A wire with four sharp bends

A hard-walled strip of width 1 has mitred corners. Its centre line comes from infinity, turns 105° left at A, runs 1.5, turns 45° right at B, runs 1, turns 90° left at C, runs 1, turns 45° right at D, and goes on for ever. Bound the eigenvalues λₙ of −∇² below the continuum's edge π².

Bounds are rounded outwards (lower ones down, upper ones up). Gaps and binding energies come from the printed numbers.

Let the two leads start 1/4 beyond the first and last inner corners. Cut each lead off. A hard wall at the cut raises the levels. A Robin wall with the coefficient κ = √(t − ε), where t is that lead's threshold, can only lower any level that lies below the energy ε. With ε at the edge, finite elements (Lehmann–Goerisch from below, Ritz from above) bracket the count:

lead kept, in widths | Robin levels ≥ | hard levels ≤ | count | time
0 | 8.109, 8.947, 11.55 | 9.033, 10.06 | 1 to 2 | 0.5 s
1/2 | 8.388, 9.094, 10.94 | 8.677, 9.459, 12.50 | 2 | 0.6 s
3/2 | 8.503, 9.194, 10.34 | 8.535, 9.261, 11.30 | 2 | 0.3 s

Putting ε at each level gives the lower bounds below, and trial tails that decay at the rate κ give the upper ones. Binding is the edge minus the upper bound.

n | κ | lower | upper | binding/edge | gap/binding
1 | 1.161 | 8.5151 | 8.5200 | 13.7% | 0.36%
2 | 0.8025 | 9.22455 | 9.22517 | 6.53% | 0.096%

So exactly two levels lie below the edge. By the same method, a lone bend has its lowest level in [9.8208, 9.8210] at 45°, [9.1690, 9.1702] at 90° and [8.6429, 8.6454] at 105°. So by the upper bounds λ₁ binds 1.10 times as strongly as the sharpest bend alone. The table gives the trial probabilities (uncertified).

n | AB | BC | CD | both ends
1 | 42.9% | 11.8% | 6.8% | 38.5%
2 | 7.9% | 24.7% | 34.5% | 32.9%